Lower bounds from smaller clusters, for charges (−3, −2, +6, −1) of masses (5, 1.5, 1, 1) in a plane

Four point charges move in a continuous plane, with H = Σ pᵢ²/2mᵢ + Σᵢ<ⱼ qᵢqⱼ/rᵢⱼ and ħ = 1. Particles 1 to 4 have charges −3, −2, +6, −1 and masses 5, 1.5, 1, 1. E is the bottom of the spectrum, at zero total momentum. Labels such as 13 name groups of particles. Bound E by splitting H.

Bounds are rounded outwards (lower ones down, upper ones up), with each ν in the sums over pairs rounded down. Gaps, and percentages of them, come from the printed numbers.

If H is split into pieces, E is at least the sum of their ground energies. An attraction −g/r with kinetic energy νk²/2, where the momentum k is conjugate to the separation, has the ground energy −2g²/ν. An isolated pair has ν = 1/mᵢ + 1/mⱼ:
attracting pairs | g | ν | energy alone
13 | 18 | 1.2 | −540
23 | 12 | 5/3 | −172.8
34 | 6 | 2 | −36

Drop the repulsions (12, 14, 24) and divide each particle's kinetic energy equally among its attractions. Rounded down, the pairs get ν₁₃ = 8/15; ν₂₃ = 1; ν₃₄ = 4/3, so E ≥ −2[324/(8/15) + 144/1 + 36/(4/3)] = −1557.0. Better, particle 3 gives 0.92 to 13 and 0.08 to 23. Then ν₁₃ = 1.12; ν₂₃ = 0.7466; ν₃₄ = 1, and E ≥ −2[324/1.12 + 144/0.7466 + 36/1] ≥ −1036.4.

At zero total momentum p₁ can be eliminated, and any combination Σcₙpₙ with cⱼ − cᵢ = 1 (and c₁ = 0) is conjugate to the separation of i and j. A semidefinite program picks
k₁₃ = 0.374p₂ + p₃ + 0.266p₄, ν₁₃ = 1.125
k₂₃ = −0.763p₂ + 0.237p₃ − 0.082p₄, ν₂₃ = 1.218
k₃₄ = 0.01p₂ − 0.064p₃ + 0.936p₄, ν₃₄ = 1.268
To three decimals, Σνk² is 0.867p₂² + 1.199p₃² + 1.199p₄² + 0.399p₂·p₃ + 0.4p₂·p₄ + 0.399p₃·p₄, and twice the kinetic energy is 0.867p₂² + 1.2p₃² + 1.2p₄² + 0.4p₂·p₃ + 0.4p₂·p₄ + 0.4p₃·p₄. Unrounded, the latter minus the former is positive semidefinite. So E ≥ −2[324/1.125 + 144/1.218 + 36/1.268] ≥ −869.3.

A triple can also keep part of a repulsion. Each takes a positive part of the kinetic form, which fixes its three ν (rounded here, with their shares of the isolated values; the rest of each is spent in triples that lack that pair). Its energy is at least inf (hφ)/φ for its Hamiltonian h and any φ > 0 (Barta). Here log φ is a polynomial of 255 terms in compactified distances, and Bernstein expansions verify the infimum. With optimized shares:
123: potential −16.74/r₁₃ − 10.8/r₂₃ + 6/r₁₂, with ν₁₃ = 1.116 (93%), ν₂₃ = 1.471 (88%), ν₁₂ = 0.700 (81%). Its pair 13 alone would have −502.2, and the triple is above −570.69.
134: potential −1.26/r₁₃ − 3.72/r₃₄ + 3/r₁₄, with ν₁₃ = 0.08289 (6.9%), ν₃₄ = 0.72640 (36%), ν₁₄ = 0.54011 (45%). Its pair 13 alone would have −38.31, and the triple is above −41.30.
234: potential −1.2/r₂₃ − 2.28/r₃₄ + 2/r₂₄, with ν₂₃ = 0.1756 (11%), ν₃₄ = 0.6243 (31%), ν₂₄ = 0.5012 (30%). Its pair 34 alone would have −16.65, and the triple is above −17.63.
So E ≥ −570.69 − 41.30 − 17.63 ≥ −629.7.

From above, 200 correlated Gaussians give E ≤ −623.8, in ball arithmetic. Relative to that energy:
pieces | E ≥ | gap | seconds
pairs, equal shares | −1557.0 | 150% | –
pairs, tuned shares | −1036.4 | 66% | –
pairs, mixed momenta | −869.3 | 39% | 0.03
triples | −629.7 | 0.95% | 87
Thus −629.7 ≤ E ≤ −623.8, from the row for triples. Triples close 98% of the gap that pairs leave.

The rest is uncertified. The triples' own trial energies add up to −626.0, so up to about 63% of their gap comes from bounding them, and the rest from the splitting. With the repulsions dropped, the best triples would give about −846. In the Gaussian state the repulsion is 124 (12), 13.4 (14) and 8.18 (24), or 59% of the pairs' gap of 245.5. Each triple's mean in that state exceeds its bound. The last column is the loss, relative to |E|, of the best splitting without that triple and its copies.
triple | mean | excess, over all copies | loss without it
123 | −567.88 | 2.81 | 30%
134 | −39.79 | 1.51 | 5.0%
234 | −16.14 | 1.49 | 2.0%

The relaxations' optimal ⟨1/r⟩, beside the Gaussian state's:
pairs | coupling | pairs' optimum | triples' optimum | Gaussians
12 | +6 | dropped | 20 | 20.6
13 | −18 | 64.0 | 59 | 59.7
14 | +3 | dropped | 5.8 | 4.48
23 | −12 | 39.4 | 24 | 24.3
24 | +2 | dropped | 4.5 | 4.09
34 | −6 | 18.9 | 6.7 | 4.58